Temple's inequality by Wick ordering in two dimensions

(a) A particle in two dimensions has H = −∇² + V with V = x⁴ − x³y/4 + 2y⁴ (ħ²/2m = 1). E₀ is its lowest energy. Enclose E₀ from the mean and variance of H in a Gaussian.
(b) As in (a), with V = x⁴ − x³y/4 + 2y⁴ + 4x².

Bounds are rounded outwards (lower ones down, upper ones up), and energy variances are rounded up. Gaps and percentages come from the rounded numbers as printed.

(a) The ground state is unchanged by every reversal of coordinates that keeps V; let E₁ be the next such level. With V₀ = 9x²/4 + 9y²/4,
  V − V₀ = (x² − xy/8 − y²/4 − 9/8)² + (31/16)(−xy/62 + y² − 45/62)² + (15/31)(xy − 27/80)² − 2997/1280
V₀'s first such excited state is the one that grows as x² times its Gaussian, at 3/2 + 3/2 + 3 + 3 = 9, so E₁ ≥ 9 − 2997/1280 > 33/5 = ρ. If E₁ ≥ ρ, then (H − E₀)(H − ρ) ≥ 0, so a state of mean energy η < ρ and variance σ² gives Temple's bounds η − σ²/(ρ − η) ≤ E₀ ≤ η.

If a Gaussian φ² gives x the variance α, the Wick powers :x²: = x² − α, :x³: = x³ − 3αx and :x⁴: = x⁴ − 6αx² + 3α² are orthogonal, with ⟨(:xⁿ:)²⟩ = n!αⁿ. Mixed powers are their products. In them, the constant term of Hφ/φ is η and the rest gives σ².

Take φ = e^(−x² − y²), with variances (1/4, 1/4). Then
  Hφ/φ = x⁴ − x³y/4 + 2y⁴ − 4x² − 4y² + 4
    = :x⁴: − (1/4):x³y: + 2:y⁴: − (5/2):x²: − (3/16):xy: − :y²: + 41/16
  σ² = (3/32) + (1/4)²(3/128) + 2²(3/32) + (5/2)²(1/8) + (3/16)²(1/16) + (1/8) ≤ 1.38
with 57% of that from :x²:. So η = 41/16 and E₀ ≥ 41/16 − 1.38/(33/5 − 41/16) = 57383/25840 > 2.220.

Take φ = e^(−3x²/4 − y²), with variances (1/3, 1/4). Then
  Hφ/φ = x⁴ − x³y/4 + 2y⁴ − 9x²/4 − 4y² + 7/2
    = :x⁴: − (1/4):x³y: + 2:y⁴: − (1/4):x²: − (1/4):xy: − :y²: + 59/24
  σ² = (8/27) + (1/4)²(1/18) + 2²(3/32) + (1/4)²(2/9) + (1/4)²(1/12) + (1/8) ≤ 0.819
with 46% of that from :y⁴:. So η = 59/24 and E₀ ≥ 59/24 − 0.819/(33/5 − 59/24) = 96301/42600 > 2.260.

So 2.260 ≤ E₀ ≤ 2.459, a gap of 8.3% of the zero-point energy. Numerically (uncertified) E₀ ≈ 2.3951. On the same scale the lower bounds 2.220 and 2.260 miss it by 7.3% and 5.6%, and the upper bounds 2.563 and 2.459 by 7.0% and 2.7%.

(b) With V₀ = 4x² + 4y²,
  V − V₀ = (x² − xy/8 − y²/2)² + (7/4)(−xy/28 + y² − 8/7)² + (55/56)(xy − 4/55)² − 126/55
V₀'s first such excited state is the one that grows as x² times its Gaussian, at 2 + 2 + 4 + 4 = 12, so E₁ ≥ 12 − 126/55 > 97/10 = ρ.

Take φ = e^(−x² − y²), with variances (1/4, 1/4). Then
  Hφ/φ = x⁴ − x³y/4 + 2y⁴ − 4y² + 4
    = :x⁴: − (1/4):x³y: + 2:y⁴: + (3/2):x²: − (3/16):xy: − :y²: + 57/16
  σ² = (3/32) + (1/4)²(3/128) + 2²(3/32) + (3/2)²(1/8) + (3/16)²(1/16) + (1/8) ≤ 0.879
with 43% of that from :y⁴:. So η = 57/16 and E₀ ≥ 57/16 − 0.879/(97/10 − 57/16) > 3.419.

Take φ = e^(−5x²/4 − y²), with variances (1/5, 1/4). Then
  Hφ/φ = x⁴ − x³y/4 + 2y⁴ − 9x²/4 − 4y² + 9/2
    = :x⁴: − (1/4):x³y: + 2:y⁴: − (21/20):x²: − (3/20):xy: − :y²: + 709/200
  σ² = (24/625) + (1/4)²(3/250) + 2²(3/32) + (21/20)²(2/25) + (3/20)²(1/20) + (1/8) ≤ 0.629
with 60% of that from :y⁴:. So η = 709/200 and E₀ ≥ 709/200 − 0.629/(97/10 − 709/200) > 3.442.

So 3.442 ≤ E₀ ≤ 3.545, a gap of 2.9% of the zero-point energy. Numerically (uncertified) E₀ ≈ 3.4945. On the same scale the lower bounds 3.419 and 3.442 miss it by 2.2% and 1.5%, and the upper bounds 3.563 and 3.545 by 2.0% and 1.4%.